Testing whether energies add for a Coulomb-plus-quartic potential in three dimensions

(a) A particle in three dimensions has H = −∇² + V with V = 9r⁴ − 1/r (ħ²/2m = 1). E₀ is its lowest energy. The ground state has no node, so work among radial states. Here ∇²ψ = ψ″ + 2ψ′/r, with weight r². Let e₁ and e₂ be the corresponding energies with V replaced by V₁ = 9r⁴ and by V₂ = −1/r. Prove or refute the claim E₀ ≥ e₁ + e₂.
(b) A particle in three dimensions has H = −∇² + V with V = 9r⁴ − 1/r (ħ²/2m = 1). E₀ is its lowest energy with angular momentum ℓ = 1. Writing ψ = rYf(r), with Y a spherical harmonic, makes f a radial function in 5 dimensions, with ∇²f = f″ + 4f′/r and weight r⁴. Let e₁ and e₂ be the corresponding energies with V replaced by V₁ = 9r⁴ and by V₂ = −1/r. Prove or refute the claim E₀ ≥ e₁ + e₂.

Bounds are rounded outwards (lower ones down, upper ones up). Percentages and bounds on e₁ + e₂ come from the rounded numbers as printed.

(a) Adding the two Hamiltonians counts the kinetic energy twice, so the claim is not automatic. For real W(r), integrating ‖ψ′ + Wψ‖² by parts gives H = A†A + U, with A = d/dr + W and U = V + div W − W², where div W = W′ + 2W/r (it is enough to treat ψ that vanish near r = 0). As A†A ≥ 0, H ≥ inf U, and a number lies under U if the difference can be written with no negative term.

For V₁. With W = br² + ar, U = (9 − b²)r⁴ − 2abr³ − a²r² + 4br + 3a, and inf U is largest near a = 2.48 and b = 1.06. For W = 7r²/6 + 5r/2,
  div W = 14r/3 + 15/2 and W² = 49r⁴/36 + 35r³/6 + 25r²/4
  U = 275r⁴/36 − 35r³/6 − 25r²/4 + 14r/3 + 15/2
  U − 22/3 = 275r⁴/36 − 35r³/6 − 25r²/4 + 14r/3 + 1/6 = r(r − 17/20)²(275r/36 + 515/72) + (25/64)(r − 13/20)² + 19r/2880 + 5/3072 ≥ 0
so e₁ ≥ 22/3 > 7.33.

For V₂. With W = a, U = −a² + (2a − 1)/r, and inf U is largest near a = 0.500. For W = 1/2,
  div W = 1/r and W² = 1/4
  U = −1/4
so e₂ ≥ −1/4 = −0.25.

For V. The state ψ = e^(−a²r²/2) has ⟨rⁿ⁺²⟩/⟨rⁿ⟩ = (n + 3)/(2a²) and ⟨r⟩ = 2/(√π·a), and kinetic energy 3a²/2. So ⟨H⟩ = 3a²/2 + 135/(4a⁴) − 2a/√π, which has a minimum near a = 1.95, and a = 2 gives E₀ ≤ 6 + 135/64 − 4/√π = 519/64 − 4/√π < 5.86.

So E₀ ≤ 5.86 < 7.08 ≤ e₁ + e₂, and the claim is false. Numerically (uncertified) e₁ ≈ 7.904, e₂ ≈ −0.250 and E₀ ≈ 5.798, so the sum is off by 33% of the kinetic energy (5.68).

(b) For real W(r), integrating ‖f′ + Wf‖² by parts gives H = A†A + U, with A = d/dr + W and U = V + div W − W², where div W = W′ + 4W/r (it is enough to treat f that vanish near r = 0).

For V₁. With W = br² + a, U = (9 − b²)r⁴ − 2abr² + 6br − a² + 4a/r, and inf U is largest near a = 1.12 and b = 2.95. For W = 35r²/12 + 7/6,
  div W = 35r/2 + 14/(3r) and W² = 1225r⁴/144 + 245r²/36 + 49/36
  U = 71r⁴/144 − 245r²/36 + 35r/2 − 49/36 + 14/(3r)
  r(U − 5131/360) = 71r⁵/144 − 245r³/36 + 35r²/2 − 5621r/360 + 14/3 = (r − 4/5)²[(r − 2)²(71r/144 + 137/180) + 2(r − 359/300)² + 95841/80000] + (2963/5760)(r − 12/25)² ≥ 0
so e₁ ≥ 5131/360 > 14.25.

For V₂. With W = a, U = −a² + (4a − 1)/r, and inf U is largest near a = 0.250. For W = 1/4,
  div W = 1/r and W² = 1/16
  U = −1/16
so e₂ ≥ −1/16 > −0.07.

For V. The state f = e^(−a²r²/2) has ⟨rⁿ⁺²⟩/⟨rⁿ⟩ = (n + 5)/(2a²) and ⟨r⟩ = 8/(3√π·a), and kinetic energy 5a²/2. So ⟨H⟩ = 5a²/2 + 315/(4a⁴) − 4a/(3√π), which has a minimum near a = 2.02, and a = 2 gives E₀ ≤ 10 + 315/64 − 8/(3√π) = 955/64 − 8/(3√π) < 13.42.

So E₀ ≤ 13.42 < 14.18 ≤ e₁ + e₂, and the claim is false. Numerically (uncertified) e₁ ≈ 14.786, e₂ ≈ −0.063 and E₀ ≈ 13.317, so the sum is off by 14% of the kinetic energy (10.1).